Rydberg blockade on a king's graph with vacancies (19 atoms), at detuning Δ = 2

19 atoms sit on a square grid of spacing 1 (dots are empty):
  1  2  3  4  5  6
  7  8  9 10  . 11
 12  . 13 14  . 15
 16  . 17 18  . 19
A radius of 1.6 blockades 37 pairs. No such pair may be doubly excited. In units of half the Rabi frequency, H = −Σ σˣᵢ − Δk on the allowed configurations, where k counts excited atoms and Δ = 2. Bound the lowest energy E₀.

Bounds, including those on Hψ/ψ, ⟨k⟩ and the cliques' levels, are rounded outwards (lower ones down, upper ones up). Widths come from the printed bounds.

Keeping the blockade only inside the cliques {1,2,7,8}, {3,4,9,10}, {5,6,11}, {12,16}, {13,14,17,18}, {15,19} enlarges the space, which can only lower the energy. Each clique is then a superatom whose drive grows as √size, with lowest level −(2 + √(4 + 4×4))/2 > −3.237, −(2 + √(4 + 4×3))/2 = −3 and −(2 + √(4 + 4×2))/2 > −2.733, so E₀ ≥ −3×3.237 − 3 − 2×2.733 = −18.177.

Off-diagonal elements are ≤ 0, so E₀ ≥ min Hψ/ψ for any ψ > 0 (Barta). The N(k) configurations with k excitations leave at most F(k) atoms free to be excited. Take ψ = 0.81ᵏ. Then Hψ/ψ (last column) is lowest for an excited set that leaves the most free:
k | N | such a set | its free atoms | F | −k/0.81 − 2k − 0.81F ≥
0 | 1 | {} | {1…19} | 19 | −15.39
1 | 19 | {16} | {1…11,13,14,15,17,18,19} | 17 | −17.01
2 | 134 | {16,19} | {1…11,13,14,17,18} | 15 | −18.62
3 | 453 | {6,15,16} | {1,2,3,4,7,8,9,10,13,14,17,18} | 12 | −19.43
4 | 775 | {1,6,12,15} | {3,4,9,10,13,14,17,18} | 8 | −19.42
5 | 636 | {1,3,5,12,15} | {13,14,17,18} | 4 | −19.42
6 | 195 | {1,3,5,12,13,15} | {} | 0 | −19.41
So this ψ gives E₀ ≥ −19.43. From above, ψ = 1.2ᵏ weights the rows by N×1.44ᵏ ≈ 1, 27.4, 278, 1353, 3332, 3938, 1739. The unrounded weights give ⟨k⟩ ≥ 4.508, so E₀ ≤ −(2 + 2/1.2)⟨k⟩ ≤ −16.52.

Now let ψ be any function of k. Barta gives E₀ ≥ −19.37 if every ratio r(k) = ψ(k+1)/ψ(k) has F(k)r(k) ≤ 19.37 − 2k − k/r(k−1). Rounding each down:
  r(0) = 19.37/19 → 1.019
  r(1) = (19.37 − 2 − 1/1.019)/17 → 0.964
  r(2) = (19.37 − 4 − 2/0.964)/15 → 0.886
  r(3) = (19.37 − 6 − 3/0.886)/12 → 0.831
  r(4) = (19.37 − 8 − 4/0.831)/8 → 0.819
  r(5) = (19.37 − 10 − 5/0.819)/4 → 0.816
and finally 19.37 − 12 − 6/0.816 ≈ 0.017 ≥ 0. This is a tridiagonal eigenproblem with squared off-diagonals (k+1)F(k) = 19, 34, 45, 48, 40, 24. Rayleigh's upper bound replaces F(k) by its mean (k+1)N(k+1)/N(k), giving 19, 2²×134/19 ≈ 28.2, 3²×453/134 ≈ 30.4, 4²×775/453 ≈ 27.4, 5²×636/775 ≈ 20.5, 6²×195/636 ≈ 11.0.

Barta's and Rayleigh's bounds, each optimized separately, with parameters counted after symmetry and widths relative to the 5.1256 that driving provably gains below −12:
  ψ(k), from the two tridiagonal eigenvalues (6 parameters): [−19.3637, −16.5525], 55%
  a factor per excited atom (18 parameters, 0.1 s): [−18.1718, −17.0289], 22%
  × a function of k (23 parameters, 0.2 s): [−18.1382, −17.0322], 22%
  × a factor per free atom (36 parameters, 0.8 s): [−17.4479, −17.1167], 6.5%
  × pair factors at distance 2 in the blockade graph (65 parameters, 2 s): [−17.3742, −17.1183], 5.0%
  eigenvector (all 2213 configurations): [−17.1257, −17.1256]

Elsewhere ψ(k) gives [−4.26, −3.84] at Δ = −4, [−11.72, −9.40] at Δ = 0 and [−121.19, −120.55] at Δ = 20. For large Δ the ends approach −6Δ − 24/Δ and −6Δ − 11.0/Δ.